The magnetization curve of the spin-½ Heisenberg bond-alternating diamond chain

Each cell n ∈ ℤ has spins aₙ, bₙ and cₙ of length ½ (ħ = 1), and

H = H₀ − h Sᶻ_total, with H₀ = Σₙ [aₙ·bₙ + aₙ·cₙ + 0.5 (bₙ·aₙ₊₁ + cₙ·aₙ₊₁) + 1.5 bₙ·cₙ].

Bound M, the ground state's Sᶻ per cell, for h ≥ 0.

Bounds on energies, M and h are rounded outwards (lower ones down, upper ones up).

Let e(h) be the ground-state energy per cell. At h = 2.2, the translates of

K = a₁·b₁ + a₁·c₁ + 0.5 b₁·a₂ + 0.5 c₁·a₂ + 1.5 b₁·c₁ − 1.5 aᶻ₁ − 0.7 aᶻ₂ − 2.2 bᶻ₁ − 2.2 cᶻ₁

add up to H. The sectors of K begin at 4.425 for total Sᶻ = −2 (1 state), −0.025 for −1 (4), −1.825 for 0 (6), −2.225 for 1 (4) and −2.175 for 2 (1). So e(2.2) ≥ −2.225.

Below, L ≤ e comes in the same way from clusters of up to ten spins, with the best added operator that cancels between translates. A matrix-product state with ⟨H₀⟩ ≤ ε and magnetization m (both rounded safely) gives e ≤ U = ε − hm, rounded up. Reversing all spins shows that M ≥ 0 for h > 0. A ground state at h is a trial state at h′, so (h′ − h)M ≤ U(h) − L(h′), and the best h′ on each side gives the last column. A cluster certificate proves M = 1.5 for h > 2.251.

h | ε | m | U | L | proved M
0 | −1.12499 | 0.5 | −1.12499 | −1.12501 | within ±0.51
0.2 | −1.12499 | 0.5 | −1.22499 | −1.22501 | 0.49990 to 0.50001
0.4 | −1.12499 | 0.5 | −1.32499 | −1.32501 | 0.49995 to 0.50001
0.6 | −1.12499 | 0.5 | −1.42499 | −1.42501 | 0.49996 to 0.50001
0.8 | −1.12499 | 0.5 | −1.52499 | −1.52501 | 0.49997 to 0.50001
1 | −1.12499 | 0.5 | −1.62499 | −1.62501 | 0.49998 to 0.50001
1.2 | −1.12499 | 0.5 | −1.72499 | −1.72501 | 0.49998 to 0.50001
1.4 | −1.12499 | 0.5 | −1.82499 | −1.82501 | 0.49998 to 0.50002
1.6 | −1.12499 | 0.5 | −1.92499 | −1.92501 | 0.49998 to 0.50002
1.8 | −1.12499 | 0.5 | −2.02499 | −2.02501 | 0.49998 to 0.50003
2 | −1.12499 | 0.5 | −2.12499 | −2.12501 | 0.49999 to 0.50005
2.2 | −1.12499 | 0.5 | −2.22499 | −2.225 | 0.49 to 1.26
2.4 | 1.125 | 1.5 | −2.475 | −2.475 | 1.5

The trial energy −1.12499 − 0.5h exceeds L(0) by at most 0.00002 and L(2.2) by at most 0.00001, so 0.5 − 0.00002/h ≤ M ≤ 0.5 + 0.00001/(2.2 − h) in between. For 0.55 ≤ h ≤ 1.65, this keeps M within 0.49996 to 0.50002, where 1/2 is 1/3 of saturation. The trial state at h = 0 has, averaged over n, ⟨aᶻₙ⟩ = 0.500, ⟨bᶻₙ⟩ = 0.000, ⟨cᶻₙ⟩ = 0.000, ⟨aₙ·bₙ⟩ = 0.000, ⟨aₙ·cₙ⟩ = 0.000, ⟨bₙ·aₙ₊₁⟩ = 0.000, ⟨cₙ·aₙ₊₁⟩ = 0.000 and ⟨bₙ·cₙ⟩ = −0.750.

At h = 1.2, the rows 0 and 2.2 give (−1.12501 + 1.72499)/1.2 ≤ M ≤ (−1.72499 + 2.225)/1.

The rounded table can't prove an exactly flat plateau, but it limits how wide one can be. A state of magnetization M has ⟨H₀⟩ ≥ L + hM for every row of the first table. To be a ground state it must lie at or below every trial energy, which is possible only between the fields listed here for chosen values of M, and in any case not beyond the saturation bound 2.251.

M | ⟨H₀⟩ ≥ | lowest h | highest h
0 | −1.12501 | 0 | (−1.12499 + 1.12501)/0.5 ≤ 0.01
1/2 | −1.125 | 0 | (1.125 + 1.125)/(1.5 − 0.5) ≤ 2.25
1 | −0.025 | (−0.025 + 1.12499)/(1 − 0.5) ≥ 2.19 | (1.125 + 0.025)/(1.5 − 1) ≤ 2.30